Weighted cluster bounds for the Hubbard model on a chain with four-rings, 8-rings and six sites per cell at n = 1/2

Spin-½ electrons move on an infinite one-dimensional lattice with sites A, B, C, D, E and F in each cell. Each cell's bonds, with the far end's cell offset in brackets, are of two types:
  α: A–C, A–D, B–C, B–D
  β: C–E, D–F, D–F(1), E–C(1)
Coordination numbers are 2 for A, B, E and F, and 4 for C and D.

  H = −Σ_bonds t T_ij + Σ_sites U d_i,

with T_ij = Σ_σ (c†_iσ c_jσ + h.c.), n_i = n_i↑ + n_i↓ and d_i = n_i↑ n_i↓. Here t = 1 and U = 6. There are n = 1/2 electrons per site, or 3 per cell, and e is the ground-state energy per site. How well do clusters of 2 to 8 sites, and stars, bound e from below?

Bounds are rounded outwards (lower ones down, upper ones up), and levels are rounded down unless marked “about”. Unless stated otherwise, gaps and percentages come from the printed numbers.

Single bonds. Sharing each site's terms equally among its bonds writes H − μ Σ n_i, with μ = −1, as a sum of two-site operators h.
  α, 4 per cell (1 = A, 2 = C): h = −T_12 + 3 d_1 + 1.5 d_2 + 0.5 n_1 + 0.25 n_2. Its covalent and two ionic singlets form [[0.75, −√2, −√2], [−√2, 4, 0], [−√2, 0, 2]]. With N = 0 to 4 electrons the lowest levels are 0, 0.375 − 0.125√65 ≥ −0.6328, −0.4961, 3.375 − 0.125√113 ≥ 2.0462 and 6.
  β, 4 per cell (1 = C, 2 = E): h = −T_12 + 1.5 d_1 + 3 d_2 + 0.25 n_1 + 0.5 n_2. Its covalent and two ionic singlets form [[0.75, −√2, −√2], [−√2, 2, 0], [−√2, 0, 4]]. The levels are 0, 0.375 − 0.125√65 ≥ −0.6328, −0.4961, 3.375 − 0.125√113 ≥ 2.0462 and 6.
A cell has ⟨Σ n_i⟩ = 3, so e ≥ [4 × (−0.6328) + 4 × (−0.6328) − 1 × 3]/6 ≥ −1.3438.

Stars. Give each site its own terms, with μ = −0.2, and half of each of its bonds. Its neighbours then enter through a single orbital 2, with hopping ½√(Σt²).
  A and B: Σt² = 2 × 1², so h = −√0.5 T_12 + 6 d_1 + 0.2 n_1, with lowest levels 0, 0.1 − 0.1√51 ≥ −0.6142, −0.9684, 3.3 − 0.1√1011 ≥ 0.1203 and 6.4 for N = 0 to 4.
  C and D: Σt² = 4 × 1², so h = −T_12 + 6 d_1 + 0.2 n_1, with lowest levels 0, 0.1 − 0.1√101 ≥ −0.9050, −1.4420, 3.3 − 0.1√1061 ≥ 0.0427 and 6.4 for N = 0 to 4.
  E and F: Σt² = 2 × 1², so h = −√0.5 T_12 + 6 d_1 + 0.2 n_1, with lowest levels 0, 0.1 − 0.1√51 ≥ −0.6142, −0.9684, 3.3 − 0.1√1011 ≥ 0.1203 and 6.4 for N = 0 to 4.
So e ≥ [2 × (−0.9684) + 2 × (−1.4420) + 2 × (−0.9684) − 0.2 × 3]/6 ≥ −1.2263.

Upper bounds come from trial states. Uncorrelated sites, filled at random so as to minimize just the on-site terms, have energy 0. A Hartree–Fock state in a doubled cell (local spins up to 0.22, hardly any net spin) gives e ≤ −0.7408. Matrix-product states of bond dimension 16, 40 and 100 give e ≤ −0.8592, −0.8745 and −0.8796. A gap is the distance from a lower bound to −0.8796, relative to the energy 0.8796 gained over the uncorrelated sites.

Anderson's clusters. Averaging a ground state over the lattice's symmetries keeps its energy and gives equivalent terms equal means. The equivalent sites are A ~ B, C ~ D and E ~ F. So if a cluster operator h has the same total coefficient, for each type of term, as one cell of H − μ Σ n_i, then 6e − 3μ = ⟨h⟩, which is at least the lowest level λ of h over all sectors of particle number and Sᶻ. Each bound has its own best μ, and a cluster's means refer to a mixture of the lowest states of h with the right density. The table gives the lower bound on e when each total is shared equally, and when the shares are optimized. Sites are named by position, so B1 is site B of cell 1.
row | sites | shape | bonds | largest sector | equal weights | optimized | gap | seconds
(a) | A0 C0 E0 | path | 1α 1β | 9 | −1.1772 | −1.1772 | 34% | <0.1
(b) | A0 B0 C0 E0 | star | 2α 1β | 36 | −1.1615 | −1.1615 | 32% | <0.1
(c) | A0 C0 D0 E0 | path | 2α 1β | 36 | −1.2339 | −1.1562 | 31% | 0.1
(d) | A0 B0 C0 D0 E0 | 4-ring, one dangling site | 4α 1β | 100 | −1.1322 | −1.0778 | 23% | 0.1
(e) | A0 B0 C0 D0 E0 F1 | 4-ring, two dangling sites | 4α 2β | 400 | −1.0539 | −1.0539 | 20% | 0.2
(f) | A0 B0 C0 D0 F0 F1 | 4-ring, two dangling sites | 4α 2β | 400 | −1.0474 | −0.9812 | 12% | 0.4
(g) | A0 B0 C0 D0 E0 F0 F1 | 4-ring, three dangling sites | 4α 3β | 1225 | −0.9914 | −0.9764 | 11% | 1
(h) | A0 B0 C0 D0 F0 D1 F1 | 4-ring, three dangling sites | 4α 3β | 1225 | −1.0104 | −0.9455 | 7.5% | 1
(i) | E0 A1 B1 C1 D1 E1 F1 F2 | 4-ring, four dangling sites | 4α 4β | 4900 | −0.9723 | −0.9723 | 11% | 1
With equal weights (c) loses to some smaller cluster. Optimized, (h) with 7 sites beats every equal-weight row.

Number the sites as listed, from 1. Row (c) has bonds α 12 13, β 24. Its optimized weights, at μ = −0.89, round to
  h = −2.96 T_12 − 1.04 T_13 − 4 T_24 + 12 d_1 + 11.28 d_2 + 0.72 d_3 + 12 d_4 + 1.78 n_1 + 2.07 n_2 − 0.29 n_3 + 1.78 n_4.
With 0, 1, 2, … electrons the lowest levels are about 0.00, −3.13, −4.267, −4.268, −3.65, 0.67, 12.15, 28.12, 46.68. The proved minimum gives e ≥ [−4.2684 − 0.89 × 3]/6 = −1.1564. A separate certificate, not shown, has less rounded coefficients, and its own minimum over all particle numbers gives −1.1562.

Row (d) has bonds α 13 14 23 24, β 35. Its optimized weights, at μ = −0.66, round to
  h = −2.55(T_13 + T_23)/2 − 1.45(T_14 + T_24)/2 − 4 T_35 + 12(d_1 + d_2)/2 + 10.28 d_3 + 1.72 d_4 + 12 d_5 + 1.32(n_1 + n_2)/2 + 1.36 n_3 − 0.04 n_4 + 1.32 n_5.
The levels are about 0.00, −3.15, −4.484, −4.488, −3.52, −2.08, 0.81, 7.37, 14.27, 27.22, 43.92. The proved minimum gives e ≥ [−4.4885 − 0.66 × 3]/6 ≥ −1.0781. A separate certificate with less rounded coefficients gives −1.0778.

Row (f) has bonds α 13 14 23 24, β 45 46. Its optimized weights, at μ = −0.3, round to
  h = −1.01(T_13 + T_23)/2 − 2.99(T_14 + T_24)/2 − 4(T_45 + T_46)/2 + 12(d_1 + d_2)/2 − 0.12 d_3 + 12.12 d_4 + 12(d_5 + d_6)/2 + 0.6(n_1 + n_2)/2 + 0.38 n_3 + 0.22 n_4 + 0.6(n_5 + n_6)/2.
The levels are about 0.00, −3.30, −4.986, −4.987, −4.988, −4.20, −3.17, −1.30, 4.29, 10.36, 16.44, 25.63, 39.60. The proved minimum gives e ≥ [−4.9882 − 0.3 × 3]/6 ≥ −0.9814. A separate certificate with less rounded coefficients gives −0.9812.

Row (h) has bonds α 13 14 23 24, β 45 47 67. In its certificate, at μ = −0.44, h is the sum over rows of the coefficient times the average of the operators.
operators | equal share | mean at equal shares (uncertified) | optimized coefficient, rounded
T_ij on α bonds, total −4:
  T_13, T_23 | 1/2 | 0.87 | −1.04
  T_14, T_24 | 1/2 | 0.72 | −2.96
T_ij on β bonds, total −4:
  T_45 | 1/3 | 0.88 | −1.09
  T_47 | 1/3 | 0.85 | −2.05
  T_67 | 1/3 | 0.97 | −0.86
d_i on C and D, total 12:
  d_3 | 1/3 | 0.03 | 1.34
  d_4 | 1/3 | 0.07 | 10.2
  d_6 | 1/3 | 0.01 | 0.46
d_i on E and F, total 12:
  d_5 | 1/2 | 0.004 | 3.1
  d_7 | 1/2 | 0.02 | 8.9
n_i on C and D, total 0.88:
  n_3 | 1/3 | 0.59 | 0.16
  n_4 | 1/3 | 0.71 | 0.45
  n_6 | 1/3 | 0.54 | 0.27
n_i on E and F, total 0.88:
  n_5 | 1/2 | 0.33 | −0.06
  n_7 | 1/2 | 0.56 | 0.94
The terms that leave no choice add 12(d_1 + d_2)/2 + 0.88(n_1 + n_2)/2.
The levels are about 0.00, −2.71, −4.16, −4.350, −4.354, −4.17, −3.54, −2.34, −0.67, 1.82, 5.13, 11.17, 18.06, 28.41, 41.28. The proved minimum gives e ≥ [−4.3540 − 0.44 × 3]/6 ≥ −0.9457. A separate certificate with less rounded coefficients gives −0.9455. Equal weights let ⟨n_7⟩ exceed ⟨n_5⟩ by 0.23, and the optimum brings both to about 0.45.

Reweighting (h) gains 0.0649, or 50% of its gap at equal weights. By the unrounded bounds of separate runs, reweighting only d_i gives 31% of that gain, only n_i gives 20% and only T_ij gives 11%. Reweighting all but d_i gives 48%, all but n_i gives 87% and all but T_ij gives 42%.

The gap 0.0659 of (h) splits among the terms of H by the difference of their uncertified means:
term | coefficient per site | mean in the bound | in the best trial state | part of the gap
T_ij on α bonds | −2/3 | 0.77700 | 0.76179 | 0.0101
T_ij on β bonds | −2/3 | 0.80830 | 0.72117 | 0.0581
d_i on A and B | 2 | 0.00875 | 0.00863 | −0.0002
d_i on C and D | 2 | 0.03769 | 0.03675 | −0.0019
d_i on E and F | 2 | 0.00927 | 0.00909 | −0.0004
These approximate parts add up to 0.0657.

Result: −0.9455 ≤ e ≤ −0.8796, a gap of 7.5%. The lower bound comes from the separate certificate for row (h). The best mean-field energy found, −0.7408, is too high by 0.1388 to 0.2047.